Is there a complete gap above band 1 of a body-centred tetragonal lattice with space group I422?

An atom in the infinite continuum has H = −∇² + V with

V = −3 (cos x cos z + cos y cos z) + 3 (sin 2x sin y sin z − sin x sin 2y sin z).

The coordinates are the phases bᵢ·r of the conventional cell's reciprocal basis, so ∇² = ∂x² + ∂y² + 0.75∂z², with energies in units of ħ²b₁²/2m. Reciprocal vectors G = (h, j, l) have integer entries with h + j + l even, and |G|² = h² + j² + 0.75l². Bound Δ = min E₂(k) − max E₁(k), over the whole Brillouin zone of the primitive cell.

Bounds are rounded outwards (lower ones down, upper ones up), and squared distances are rounded up. Percentages and bounds on Δ come from the printed numbers, unless marked “before rounding” or “by slope”.

Term by term V ≥ −(3×2 + 3×2) = −12, and subdividing the cell proves V ≥ v = −6.01. Treated as separate oscillators (uncertified), the wells give Δ ≈ 2.5.

well at (in units of π) | per primitive cell | V | curvatures κ | quanta √(2κ) | lowest level
(0, 0, 0) | 1 | −6.00 | 3.00, 3.00, 4.50 | 2.45, 2.45, 3.00 | −2.05
(0.70, 0.30, 1/2) | 4 | −4.62 | 2.19, 10.5, 13.9 | 2.09, 4.58, 5.27 | 1.35

Symmetry and time reversal leave 1/16 of the zone, a polyhedron with corners Γ = (0, 0, 0), (1/2, 1/2, 0), (1/2, 1/2, 1/2), (0, 0, 1), (7/8, 0, 0), (1/8, 0, 1), (7/8, 1/8, 0) and (1/8, 1/8, 1), where |k|² ≤ 25/32. Plane waves up to a cutoff give upper bounds. On the rest H(k) ≥ d(G) = (|G| − |k|max)² − 6.01. If every d exceeds −0.4, subtracting Σ V|G⟩⟨G|V/(d + 0.4) over them (Schur) gives a lower matrix, whose levels below −0.4 are lower bounds at every k. Where a coarse search puts the edges, the two matrices give:

G² up to | waves | least d | E₁ at (0, 0, 1) | E₂ at (1/2, 1/2, 0)
5 | 27 | (√5.75 − 0.884)² − 6.01 ≈ −3.7 | ≤ −2.05, no lower bound | ≤ −0.05, no lower bound
8 | 63 | (√9.75 − 0.884)² − 6.01 ≈ −1.0 | ≤ −2.35, no lower bound | ≤ −0.70, no lower bound
14 | 145 | (√15.75 − 0.884)² − 6.01 ≈ 3.5 | [−2.430, −2.411] | [−0.834, −0.803]
23.75 | 305 | (√25.75 − 0.884)² − 6.01 ≈ 11.5 | [−2.41797, −2.41779] | [−0.8150, −0.8139]

With 305 waves, the symmetry points and corners show that Δ ≤ −0.81 + 2.42 = 1.61:

k | levels for V = 0 | E₁ | E₂
Γ | 0, 7/4 (×8) | [−2.46, −2.45] | [−0.50, −0.49]
(1/2, 0, 1/2) | 7/16 (×2) | [−2.44, −2.43] | [−0.73, −0.72]
(1/2, 1/2, 0) | 1/2 (×2) | [−2.43, −2.42] | [−0.82, −0.81]
(1/2, 1/2, 1/2) | 11/16 (×4) | [−2.43, −2.42] | [−0.70, −0.69]
(0, 0, 1) | 3/4 (×2) | [−2.42, −2.41] | [−0.68, −0.67]
(7/8, 0, 0) | 0.77 (×3) | [−2.42, −2.41] | [−0.69, −0.68]
(7/8, 1/8, 0) | 25/32 (×4) | [−2.42, −2.41] | [−0.71, −0.70]

In between, use that H(k) − |k|² is affine in k. Cut the domain into five cells and freeze the lowest state of each centre. Its energy is at least E₁ and convex in k, so the corners prove E₁ ≤ −2.02:

corners | top Ritz value there
Γ, (0, 0, 1), (1/8, 0, 1), (1/8, 1/8, 1) | −2.02, −2.36, −2.36, −2.35
Γ, (1/2, 1/2, 0), (1/2, 1/2, 1/2), (7/8, 1/8, 0) | −2.14, −2.36, −2.27, −2.21
Γ, (1/2, 1/2, 1/2), (1/8, 0, 1), (1/8, 1/8, 1) | −2.10, −2.20, −2.28, −2.30
Γ, (1/2, 1/2, 1/2), (7/8, 0, 0), (1/8, 0, 1) | −2.19, −2.25, −2.05, −2.06
Γ, (1/2, 1/2, 1/2), (7/8, 0, 0), (7/8, 1/8, 0) | −2.10, −2.20, −2.28, −2.30

For E₂, cut the domain afresh, and in each cell add to the lower matrix a large multiple of the projector on the centre's lowest state. That has rank one, so the least eigenvalue μ is still at most E₂. For any point c, μ − |k − c|² is concave in k, so its least value at the corners bounds the whole cell. With rounded entries this gives E₂ ≥ −1.21:

corners | μ there | c | squared distance to c | least difference
Γ, (0, 0, 1), (1/8, 0, 1), (1/8, 1/8, 1) | −0.52, −0.69, −0.70, −0.71 | (0.08, 0.08, 0.62) | 0.31, 0.13, 0.12, 0.12 | −0.83
Γ, (1/2, 1/2, 0), (1/2, 1/2, 1/2), (7/8, 1/8, 0) | −0.76, −0.85, −0.76, −0.83 | (0.47, 0.15, 0.1) | 0.26, 0.14, 0.25, 0.18 | −1.02
Γ, (1/2, 1/2, 1/2), (1/8, 0, 1), (1/8, 1/8, 1) | −0.59, −0.87, −0.71, −0.71 | (0.3, 0.26, 0.54) | 0.38, 0.10, 0.26, 0.21 | −0.97
Γ, (1/2, 1/2, 1/2), (7/8, 0, 0), (1/8, 0, 1) | −0.66, −0.84, −0.93, −0.81 | (0.53, 0, 0.45) | 0.44, 0.26, 0.28, 0.40 | −1.21
Γ, (1/2, 1/2, 1/2), (7/8, 0, 0), (7/8, 1/8, 0) | −0.79, −0.81, −0.80, −0.78 | (0.44, 0.15, 0.15) | 0.24, 0.22, 0.23, 0.21 | −1.03

Conversely, E₁ ≥ −2.41797 at (0, 0, 1) and E₂ ≤ −0.8139 at (1/2, 1/2, 0), so Δ ≤ 1.60407. The slack is the distance to that, as a share of its size. Now bisect the worst cell repeatedly, each half keeping its parent's bound if that is better. Here the corner values and distances aren't rounded. For comparison, the last column uses only that √(E + 6.01) has slope at most 1 in k, with at least as many cells.

cells | max E₁ ≤ | min E₂ ≥ | Δ ≥ | slack | time | Δ ≥, by slope
5 + 5 | −2.02 | −1.20 | 0.82 | 49% | 1.2 s | −3.76
8 + 8 | −2.10 | −1.02 | 1.08 | 33% | 2.0 s | −3.25
40 + 40 | −2.30 | −0.86 | 1.44 | 10% | 13 s | −1.17
200 + 200 | −2.390 | −0.815 | 1.575 | 1.8% | 59 s | 0.05
800 + 200 | −2.4138 | −0.8150 | 1.5988 | 0.33% | 93 s | 0.73

So 1.5988 ≤ Δ ≤ 1.60407, and the gap is complete. Before rounding, the cutoff's uncertainty in the two levels behind the upper bound makes up 23% of this interval. The cells that could still hold the edges are too spread out to locate them. The oscillator estimate is about 1.6 times the gap.

The same proof at other depths gives:

V scaled by | max E₁ | min E₂ | Δ
0.25 | [0.23, 0.25] | [0.41, 0.42] | [0.16, 0.19]
0.5 | [−0.55, −0.53] | [0.15, 0.16] | [0.68, 0.71]
0.75 | [−1.45, −1.42] | [−0.27, −0.26] | [1.15, 1.19]
1 | [−2.41797, −2.4138] | [−0.8150, −0.8139] | [1.5988, 1.60407]